H₅⁴⁺ as a centred square, lowest π state: a lower bound from the local energy, built term by term

An electron moves around these fixed nuclei, with positions (x, y, z) in bohr:
  1: charge 1 at (0, 0, 0)
  2: charge 1 at (1.4, 0, 0)
  3: charge 1 at (0, 1.4, 0)
  4: charge 1 at (−1.4, 0, 0)
  5: charge 1 at (0, −1.4, 0)
E is the lowest level that is odd in z. In atomic units, without the constant repulsion between the nuclei, H = −∇²/2 + V, where V is the sum over the nuclei of −(charge)/(distance from the nucleus). The lowest such state is χ = z times a positive function, as it has no nodes beyond those that its symmetry forces. Since ∇²χ = 0, ∇²(χf) = χΔf, where Δf = ∇²f + 2∇χ·∇f/χ.
A variational calculation with many Gaussians gives E ≈ −1.7881 (computed). The task is to prove a lower bound without a basis set.

Terms that are alike share a coefficient, and are written as sums:
  Σ is over all the nuclei
  Σ_A is over nucleus 1
  Σ_B is over nuclei 2, 3, 4 and 5
  Σ_K is over the pairs (1, 2), (1, 3), (1, 4) and (1, 5), 1.4 apart
  Σ_L is over the pairs (2, 3), (2, 5), (3, 4) and (4, 5), 2.0 apart
  Σ_T is over the triples (1, 2, 3), (1, 2, 5), (1, 3, 4) and (1, 4, 5)
Inside a sum, a, b and d are the electron's distances from the first, second and third nucleus. So |∇a| = 1 and Δa = 4/a, and c = ∇a·∇b is the cosine of the angle between the directions to the two nuclei. Also r² = x² + y² + z².

The local energy of φ = χ exp(−S) is
  W = Hφ/φ = V + ΔS/2 − |∇S|²/2.
For any state ψ of this symmetry, integration by parts gives ⟨ψ|H − W|ψ⟩ = ∫|∇ψ − ψ∇φ/φ|²/2 ≥ 0, so E ≥ inf W (Barta's inequality). Here S must be finite inside the region. It may have cusps, but no kink across a surface, which would add a delta function to W. W is concave in the coefficients of S, so optimizing them is a convex problem with one constraint for each configuration, and only a few constraints are active. Adding a multiple of f to S changes W at the rate Δf/2 − ∇S·∇f. It can raise the best bound by at most its coefficient times the sum of these rates, weighted by the active constraints' Lagrange multipliers. Limits are for ε → 0⁺. Where W diverges, the constraint is that its leading coefficient is not negative, and the rates are those of that coefficient. The rates use the printed coefficients. Multipliers and optimized values are only computed. The multipliers add up to 1, apart from those where W diverges, and negligible ones are left out. “Proved” means that W ≥ the bound was verified for all configurations by interval arithmetic on boxes, with 1/r as a coordinate far away, and with each pole bounded through its coefficient. Proved bounds are rounded down, and the gaps and their percentages come from the bounds and E as printed.

Start with S = α Σ_A(a) + β Σ_B(a), a product of orbitals on all the nuclei. W's poles at the nuclei must not be negative, so α ≥ 1/2 and β ≥ 1/2. But far away all the ∇a are parallel, so |∇S|² tends to at least 25/4, and the best bound is only −25/8. S needs each cusp only near its own nucleus.

Each new term comes from a scan of simple ones, with additive constants sized from the variational calculation. Every candidate in turn is added, with all the coefficients roughly optimized, and one is picked by how close its bound comes to the computed E, with a penalty for a long formula. The other candidates shown are sampled afterwards, favouring those that gain, but leaving out any that beat it or nearly tie. Pairs of the candidates shown are tried too, though some may be skipped. A pair is kept only if it looks clearly better than those tried that include the term picked and have no tiny coefficient. The search also tries dropping a term that it added earlier, or changing any additive constant in it. These tries are reported only when they are adopted.

Round 1. About 110 candidates are tried for a term γf, including these:
  f = Σ_T(1/(a + b + d)).
  f = ln(2 Σ_A(exp(−0.6a)) + Σ_B(exp(−0.6a))).
  f = Σ_K((a − b)²/(a + b)²), Δf = Σ_K(8(a − b)/(a(a + b)²) − 8(a − b)/(b(a + b)²) + 4(1 − c)/(a + b)² − 8(a − b)²/(a(a + b)³) − 8(a − b)²/(b(a + b)³) + 12(1 + c)(a − b)²/(a + b)⁴).
  f = Σ_L((a − b)²), Δf = Σ_L(20 − 8a/b − 8b/a − 4c).
  f = Σ_L(1/(a² + b²)), Δf = Σ_L(−20/(a² + b²)² + 8a²/(a² + b²)³ + 8b²/(a² + b²)³ + 16abc/(a² + b²)³).
With all the coefficients optimized again:
  f | best γ | bound
  Σ_T(1/(a + b + d)) | −2.2 | −2.145
  ln(2 Σ_A(exp(−0.6a)) + Σ_B(exp(−0.6a))) | −1.7 | −1.815
  Σ_K((a − b)²/(a + b)²) | −0.22 | −2.004
  Σ_L((a − b)²) | −0.031 | −1.845
  Σ_L(1/(a² + b²)) | no gain (meaning under about 1% of what is left to gain)
Keep ln(2 Σ_A(exp(−0.6a)) + Σ_B(exp(−0.6a))), so that S = α Σ_A(a) + β Σ_B(a) + γ ln(2 Σ_A(exp(−0.6a)) + Σ_B(exp(−0.6a))).
With γ = −1.65, β = 0.18 and α = −0.024, E ≥ −1.816 is proved, which leaves a gap of 0.028 to the computed E.
At the optimum, the active constraints are:
  (1) (0, 0, 1.36), 1.4 from nucleus 1: multiplier 0.77
  (2) (2.3, 0, 0), 0.90 from nucleus 2: multiplier 0.23
  (3) (ε, 0, 0), on nucleus 1: εW → 2α − 0.644γ − 1 (to three digits), multiplier 0.016

Round 2. About 90 candidates are tried for a term δf, including these:
  f = Σ_L(1/(a + b)), Δf = Σ_L(−4/(a(a + b)²) − 4/(b(a + b)²) + 4(1 + c)/(a + b)³).
  f = Σ_T(abd/(a + b + d)²).
  f = Σ_B(1/(2 + a²)), Δf = Σ_B(8a²/(2 + a²)³ − 10/(2 + a²)²).
  f = Σ_B(1/(10 + a²)), Δf = Σ_B(8a²/(10 + a²)³ − 10/(10 + a²)²).
  f = Σ_L(1/(a² + b²)).
With all the coefficients optimized again:
  f | rates at (1), (2), (3) | weighted sum | best δ | bound
  Σ_L(1/(a + b)) | 0.13, 0.27, 0 | 0.16 | 0.10 | −1.7993
  Σ_T(abd/(a + b + d)²) | −0.028, −0.099, 2.0 | −0.012 | no gain
  Σ_B(1/(2 + a²)) | 0.13, 0.047, 0 | 0.11 | 0.20 | −1.7958
  Σ_B(1/(10 + a²)) | −0.00799, 0.0277, 0 | 0.00022 | no gain
  Σ_L(1/(a² + b²)) | 0.20, 0.27, 0 | 0.22 | 0.042 | −1.8063
Keep Σ_B(1/(2 + a²)), so that S = α Σ_A(a) + β Σ_B(a) + γ ln(2 Σ_A(exp(−0.6a)) + Σ_B(exp(−0.6a))) + δ Σ_B(1/(2 + a²)).
With δ = 0.2, γ = −1.93, β = 0.174 and α = −0.082, E ≥ −1.796 is proved, which leaves a gap of 0.0079.
At the optimum, the active constraints are:
  (1) (0, 0.63, 0.86), 1.1 from nucleus 1: multiplier 0.46
  (2) (0, 0, 2.3), 2.3 from nucleus 1: multiplier 0.37
  (3) (2.26, 0, 0), 0.86 from nucleus 2: multiplier 0.17

Round 3. About 80 candidates are tried for a term ηf, including these:
  f = Σ_K(ln(10 + (a − b)²)), Δf = Σ_K(8(a − b)/(a(10 + (a − b)²)) − 8(a − b)/(b(10 + (a − b)²)) + 4(1 − c)/(10 + (a − b)²) + 8(a − b)²(c − 1)/(10 + (a − b)²)²).
  f = Σ_L(ln(a + b)), Δf = Σ_L(4/(a(a + b)) + 4/(b(a + b)) − 2(1 + c)/(a + b)²).
  f = Σ_K(ab/(a + b)), Δf = Σ_K(4a/(b(a + b)) + 4b/(a(a + b)) + 2c/(a + b) − 2a(3 + c)/(a + b)² − 2b(3 + c)/(a + b)² + 4ab(1 + c)/(a + b)³).
  f = ln(Σ(1/(3 + a))), for which, with m for the sum, ∇m = Σ((−1/(3 + a)²)∇a), Δm = Σ(2/(3 + a)³ − 4/(a(3 + a)²)) and Δf = Δm/m − |∇m|²/m².
With all the coefficients optimized again:
  f | rates at (1), (2), (3) | weighted sum | best η | bound
  Σ_K(ln(10 + (a − b)²)) | 0.099, 0.14, −0.34 | 0.040 | 0.082 | −1.7936
  Σ_L(ln(a + b)) | 1.04, −1.07, −0.855 | −0.063 | −0.046 | −1.7940
  Σ_K(ab/(a + b)) | 1.22, −1.30, −0.887 | −0.071 | −0.017 | −1.7947
  ln(Σ(1/(3 + a))) | −0.114, 0.123, 0.0643 | 0.0040 | 0.84 | −1.7929
Keep ln(Σ(1/(3 + a))), so that S = α Σ_A(a) + β Σ_B(a) + γ ln(2 Σ_A(exp(−0.6a)) + Σ_B(exp(−0.6a))) + δ Σ_B(1/(2 + a²)) + η ln(Σ(1/(3 + a))).
With η = 0.84, δ = 0.097, γ = −2.01, β = 0.184 and α = −0.0485, E ≥ −1.793 is proved, which leaves a gap of 0.0049.
At the optimum, the active constraints are:
  (1) (0, 0.6, 0.97), 1.1 from nucleus 1: multiplier 0.57
  (2) (0, 0, 2.6), 2.6 from nucleus 1: multiplier 0.25
  (3) (2.25, 0, 0), 0.85 from nucleus 2: multiplier 0.17
  (4) (0, 1/ε, 0), far away: multiplier 0.01

Round 4. About 60 candidates are tried for a term ζf, including these:
  f = Σ_T(abd/(a + b + d)²).
  f = Σ_K(a/(a + b)), Δf = Σ_K(4/(a(a + b)) − 2(3 + c)/(a + b)² − 4a/(b(a + b)²) + 4a(1 + c)/(a + b)³).
  f = ln(Σ(1/(1 + a)⁴)), for which, with m for the sum, ∇m = Σ((−4/(1 + a)⁵)∇a), Δm = Σ(20/(1 + a)⁶ − 16/(a(1 + a)⁵)) and Δf = Δm/m − |∇m|²/m².
  f = Σ_L(ln(a² + b²)), Δf = Σ_L(20/(a² + b²) − 4a²/(a² + b²)² − 4b²/(a² + b²)² − 8abc/(a² + b²)²).
  f = Σ_L((a − b)²).
  f = Σ_A(ln(0.5 + a)), Δf = Σ_A(4/(a(0.5 + a)) − 1/(0.5 + a)²).
  f = Σ_K(ln(a + b)), Δf = Σ_K(4/(a(a + b)) + 4/(b(a + b)) − 2(1 + c)/(a + b)²).
With all the coefficients optimized again:
  f | rates at (1), (2), (3), (4) | weighted sum | best ζ | bound
  Σ_T(abd/(a + b + d)²) | 0.15, −0.36, −0.060, −0.84 | −0.023 | −0.034 | −1.7921
  Σ_K(a/(a + b)) | 0.045, −0.084, −0.22, 0 | −0.033 | −0.018 | −1.7923
  ln(Σ(1/(1 + a)⁴)) | −0.12, 0.98, −0.51, 0 | 0.090 | 0.0086 | −1.7925
  Σ_L(ln(a² + b²)) | 1.62, −2.26, −1.98, 0 | 0.022 | no gain
  Σ_L((a − b)²) | 3.02, 1.80, −10.4, 0 | 0.40 | 0.0056 | −1.7915
  Σ_A(ln(0.5 + a)) | 0.18, −0.31, −0.32, 0 | −0.029 | −0.025 | −1.7922
  Σ_K(ln(a + b)) | 0.784, −1.33, −1.24, 0 | −0.096 | −0.019 | −1.7913
Keep Σ_K(ln(a + b)), so that S = α Σ_A(a) + β Σ_B(a) + γ ln(2 Σ_A(exp(−0.6a)) + Σ_B(exp(−0.6a))) + δ Σ_B(1/(2 + a²)) + η ln(Σ(1/(3 + a))) + ζ Σ_K(ln(a + b)).
With ζ = −0.02, η = 0.76, δ = 0.055, γ = −2.003, β = 0.172 and α = 0.0027, E ≥ −1.7915 is proved, which leaves a gap of 0.0034.
At the optimum, the active constraints are:
  (1) (0.77, 0, 0.95), 1.1 from nucleus 2: multiplier 0.42
  (2) (0, 0, 2.1), 2.1 from nucleus 1: multiplier 0.36
  (3) (2.35, 0, 0), 0.95 from nucleus 2: multiplier 0.16
  (4) (0.6, 0, 0), 0.60 from nucleus 1: multiplier 0.05
  (5) (0, 1/ε, 0), far away: multiplier 0.01

Round 5. About 60 candidates are tried for a term κf, including these:
  f = Σ_B(1/(1 + a²)), Δf = Σ_B(8a²/(1 + a²)³ − 10/(1 + a²)²).
  f = Σ_K(ln(10 + (a − b)²)).
  f = Σ_L(1/(a + b)).
  f = Σ_L((a − b)⁴), Δf = Σ_L(16(a − b)³/a − 16(a − b)³/b + 24(1 − c)(a − b)²).
  f = x²y²/(10 + r²)³, Δf = 2x²/(10 + r²)³ + 2y²/(10 + r²)³ − 78x²y²/(10 + r²)⁴ + 48r²x²y²/(10 + r²)⁵.
  f = Σ_K((a − b)²/(a + b)²).
One more from the sample is left out, because its weighted sum of rates is unreliable.
With all the coefficients optimized again:
  f | rates at (1), (2), (3), (4), (5) | weighted sum | best κ | bound
  Σ_B(1/(1 + a²)) | −0.118, 0.346, 0.204, −1.88, 0 | 0.014 | no gain
  Σ_K(ln(10 + (a − b)²)) | 0.11, 0.16, −0.30, −0.52, 0 | 0.030 | 0.033 | −1.7906
  Σ_L(1/(a + b)) | −0.10, 0.25, 0.28, −1.5, 0 | 0.018 | 0.0085 | −1.7912
  Σ_L((a − b)⁴) | 9.5, 0, −42, 14, 0 | −2.0 | −0.000053 | −1.7912
  x²y²/(10 + r²)³ | 0.00039, 0, 0.0015, 0.00032, 0 | 0.00042 | 0.92 | −1.7909
  Σ_K((a − b)²/(a + b)²) | 0.36, 0.11, −0.032, −0.72, 0 | 0.15 | 0.0021 | −1.7910
Keep Σ_K(ln(10 + (a − b)²)), so that S = α Σ_A(a) + β Σ_B(a) + γ ln(2 Σ_A(exp(−0.6a)) + Σ_B(exp(−0.6a))) + δ Σ_B(1/(2 + a²)) + η ln(Σ(1/(3 + a))) + ζ Σ_K(ln(a + b)) + κ Σ_K(ln(10 + (a − b)²)).
With κ = 0.03, ζ = −0.014, η = 0.78, δ = 0.068, γ = −2.082, β = 0.1662 and α = −0.022, E ≥ −1.7906 is proved, which leaves a gap of 0.0025.
At the optimum, the active constraints are:
  (1) (0, 1.21, 1.15), 1.2 from nucleus 3: multiplier 0.687
  (2) (0.3, 0.3, 2.4), 2.4 from nucleus 1: multiplier 0.2
  (3) (0.4, 0.4, 0.3), 0.64 from nucleus 1: multiplier 0.1
  (4) (0, 1/ε, 0), far away: multiplier 0.009
  (5) (2.3, 0, 0), 0.90 from nucleus 2: multiplier 0.004

Round 6. About 55 candidates are tried for a term νf, including these:
  f = z²/(2 + r²)², Δf = 6/(2 + r²)² − 36z²/(2 + r²)³ + 24r²z²/(2 + r²)⁴.
  f = z²/(1 + r²)², Δf = 6/(1 + r²)² − 36z²/(1 + r²)³ + 24r²z²/(1 + r²)⁴.
  f = Σ_L(1/(2 + ab)), Δf = Σ_L(−4a/(b(2 + ab)²) − 4b/(a(2 + ab)²) − 2c/(2 + ab)² + 2a²/(2 + ab)³ + 2b²/(2 + ab)³ + 4abc/(2 + ab)³).
  f = Σ_A(1/(10 + a²)), Δf = Σ_A(8a²/(10 + a²)³ − 10/(10 + a²)²).
  f = Σ_L(ln(a² + b²)).
With all the coefficients optimized again:
  f | rates at (1), (2), (3), (4), (5) | weighted sum | best ν | bound
  z²/(2 + r²)² | −0.0055, 0.00061, 0.38, 0, 0.056 | 0.035 | 0.024 | −1.79013
  z²/(1 + r²)² | 0.025, 0.036, 0.96, 0, 0.076 | 0.12 | 0.0080 | −1.79016
  Σ_L(1/(2 + ab)) | 0.083, 0.23, −0.68, 0, 0.19 | 0.036 | 0.042 | −1.78957
  Σ_A(1/(10 + a²)) | 0.0019, 0.016, −0.036, 0, 0.016 | 0.00097 | 0.29 | −1.79042
  Σ_L(ln(a² + b²)) | −0.50, −2.2, 6.7, 0, −2.0 | −0.12 | −0.0023 | −1.79049
Keep Σ_L(1/(2 + ab)), so that S = α Σ_A(a) + β Σ_B(a) + γ ln(2 Σ_A(exp(−0.6a)) + Σ_B(exp(−0.6a))) + δ Σ_B(1/(2 + a²)) + η ln(Σ(1/(3 + a))) + ζ Σ_K(ln(a + b)) + κ Σ_K(ln(10 + (a − b)²)) + ν Σ_L(1/(2 + ab)).
With ν = 0.041, κ = 0.04, ζ = −0.011, η = 0.8, δ = 0.032, γ = −2.09, β = 0.1659 and α = −0.026, E ≥ −1.78964 is proved, which leaves a gap of 0.0015.

In all, S = −0.026 Σ_A(a) + 0.1659 Σ_B(a) − 2.09 ln(2 Σ_A(exp(−0.6a)) + Σ_B(exp(−0.6a))) + 0.032 Σ_B(1/(2 + a²)) + 0.8 ln(Σ(1/(3 + a))) − 0.011 Σ_K(ln(a + b)) + 0.04 Σ_K(ln(10 + (a − b)²)) + 0.041 Σ_L(1/(2 + ab))
gives E ≥ −1.78964. The gap is 0.086% of the binding energy, −E.